A Schur complement for the five-state quantum Potts model on an open chain of three sites

The bonds ⟨ij⟩ are 1–2, 2–3. Each site has one of five colours. A bond with equal colours has energy J, and each change of one site's colour has amplitude −h. Enclose the lowest eigenvalue E₀ for
  (a) J = 3; h = 2
  (b) J = −1; h = 1
  (c) J = 2; h = 3
  (d) J = −1; h = 3

Bounds, including intermediate ones, are rounded outwards (lower ones down, upper ones up). Percentages come from the rounded numbers as printed.

(a) No off-diagonal element is positive, so by Perron–Frobenius some ground state is nonnegative and has every symmetry. Up to the site permutation (1 3), and renaming the colours, the amplitudes (with their weights) are ψ₁ on AAA (5), ψ₂ on AAB (40), ψ₃ on ABA (20), ψ₄ on ABC (60). The weight w counts the configurations that share an amplitude. H is symmetric for the squared norm Σ wψ², and ⟨H⟩ = Σ wψ(Hψ)/Σ wψ². On the amplitudes, H acts as
  (Hψ)₁ = 6ψ₁ − 16ψ₂ − 8ψ₃
  (Hψ)₂ = −2ψ₁ − 5ψ₂ − 2ψ₃ − 12ψ₄
  (Hψ)₃ = −2ψ₁ − 4ψ₂ − 6ψ₃ − 12ψ₄
  (Hψ)₄ = −8ψ₂ − 4ψ₃ − 12ψ₄

Single out ψ₄, which has the lowest diagonal entry. Call its index a, and write Hₐₖ for the coefficient of ψₖ in (Hψ)ₐ. The block Q of the other amplitudes has no positive off-diagonal element. So for any positive vector u, it exceeds the diagonal matrix of the ratios dₖ = (Qu)ₖ/uₖ by a sum of squares. Eliminating those amplitudes then proves H ≥ E, if E is below every dₖ and Σₖ HₐₖHₖₐ/(dₖ − E) ≤ Hₐₐ − E. With u = (1, …, 1) the ratios are −18, −9, −12, and E = −23.12 passes:
  96/(−9 + 23.12) + 48/(−12 + 23.12) ≤ 11.1155 ≤ −12 + 23.12 = 11.12.

With u = (7, 8, 9) the ratios are −158/7, −9, −100/9, and E = −22.95 passes:
  96/(−9 + 22.95) + 48/(−100/9 + 22.95) ≤ 10.9362 ≤ −12 + 22.95 = 10.95.

For an upper bound, ψ = (5, 5, 6, 6) has Hψ = (−98, −119, −138, −136) and ⟨H⟩ = (−2450 − 23800 − 16560 − 48960)/(125 + 1000 + 720 + 2160) = −6118/267 ≤ −22.9138. Second-order perturbation theory, Hₐₐ − Σₖ HₐₖHₖₐ/(Hₖₖ − Hₐₐ), gives −12 − 96/7 − 8 ≈ −33.714, provably too low.

Hence −22.95 ≤ E₀ ≤ −22.9138, a gap of 0.16% of the trial energy's depth below the best unsymmetrized configuration (at 0). Numerically (uncertified) E₀ ≈ −22.9319, so the lower bound has 50% of the slack.

(b) Now
  (Hψ)₁ = −2ψ₁ − 8ψ₂ − 4ψ₃
  (Hψ)₂ = −ψ₁ − 5ψ₂ − ψ₃ − 6ψ₄
  (Hψ)₃ = −ψ₁ − 2ψ₂ − 3ψ₃ − 6ψ₄
  (Hψ)₄ = −4ψ₂ − 2ψ₃ − 6ψ₄

Single out ψ₄. With u = (10, 9, 8) the ratios are −62/5, −7, −13/2, and E = −12.44 passes:
  24/(−7 + 12.44) + 12/(−13/2 + 12.44) ≤ 6.4320 ≤ −6 + 12.44 = 6.44.

For an upper bound, ψ = (8, 7, 6, 6) has Hψ = (−96, −85, −76, −76) and ⟨H⟩ = (−3840 − 23800 − 9120 − 27360)/(320 + 1960 + 720 + 2160) = −1603/129 ≤ −12.4263. Second-order perturbation theory gives −6 − 24 − 4 = −34, provably too low.

Hence −12.44 ≤ E₀ ≤ −12.4263, a gap of 0.13% of the trial energy's depth below the best unsymmetrized configuration (at −2). Numerically E₀ ≈ −12.4340, so the upper bound has 56% of the slack.

(c) Now
  (Hψ)₁ = 4ψ₁ − 24ψ₂ − 12ψ₃
  (Hψ)₂ = −3ψ₁ − 10ψ₂ − 3ψ₃ − 18ψ₄
  (Hψ)₃ = −3ψ₁ − 6ψ₂ − 9ψ₃ − 18ψ₄
  (Hψ)₄ = −12ψ₂ − 6ψ₃ − 18ψ₄

Single out ψ₄. With u = (1, …, 1) the ratios are −32, −16, −18, and E = −35.37 passes:
  216/(−16 + 35.37) + 108/(−18 + 35.37) ≤ 17.3689 ≤ −18 + 35.37 = 17.37.

With u = (15, 16, 17) the ratios are −176/5, −16, −294/17, and E = −35.25 passes:
  216/(−16 + 35.25) + 108/(−294/17 + 35.25) ≤ 17.2356 ≤ −18 + 35.25 = 17.25.

For an upper bound, ψ = (7, 7, 8, 8) has Hψ = (−236, −259, −279, −276) and ⟨H⟩ = (−8260 − 72520 − 44640 − 132480)/(245 + 1960 + 1280 + 3840) ≤ −35.2081. Second-order perturbation theory gives −18 − 27 − 12 = −57, provably too low.

Hence −35.25 ≤ E₀ ≤ −35.2081, a gap of 0.12% of the trial energy's depth below the best unsymmetrized configuration (at 0). Numerically E₀ ≈ −35.2410, so the upper bound has 79% of the slack.

(d) Now
  (Hψ)₁ = −2ψ₁ − 24ψ₂ − 12ψ₃
  (Hψ)₂ = −3ψ₁ − 13ψ₂ − 3ψ₃ − 18ψ₄
  (Hψ)₃ = −3ψ₁ − 6ψ₂ − 9ψ₃ − 18ψ₄
  (Hψ)₄ = −12ψ₂ − 6ψ₃ − 18ψ₄

Single out ψ₄. With u = (30, 29, 28) the ratios are −182/5, −19, −129/7, and E = −36.42 passes:
  216/(−19 + 36.42) + 108/(−129/7 + 36.42) ≤ 18.4024 ≤ −18 + 36.42 = 18.42.

For an upper bound, ψ = (1, 1, 1, 1) has Hψ = (−38, −37, −36, −36) and ⟨H⟩ = (−190 − 1480 − 720 − 2160)/(5 + 40 + 20 + 60) = −182/5 = −36.4. Second-order perturbation theory gives −18 − 216/5 − 12 = −73.2, provably too low.

Hence −36.42 ≤ E₀ ≤ −36.4, a gap of 0.058% of the trial energy's depth below the best unsymmetrized configuration (at −2). Numerically E₀ ≈ −36.4109, so the upper bound has 55% of the slack.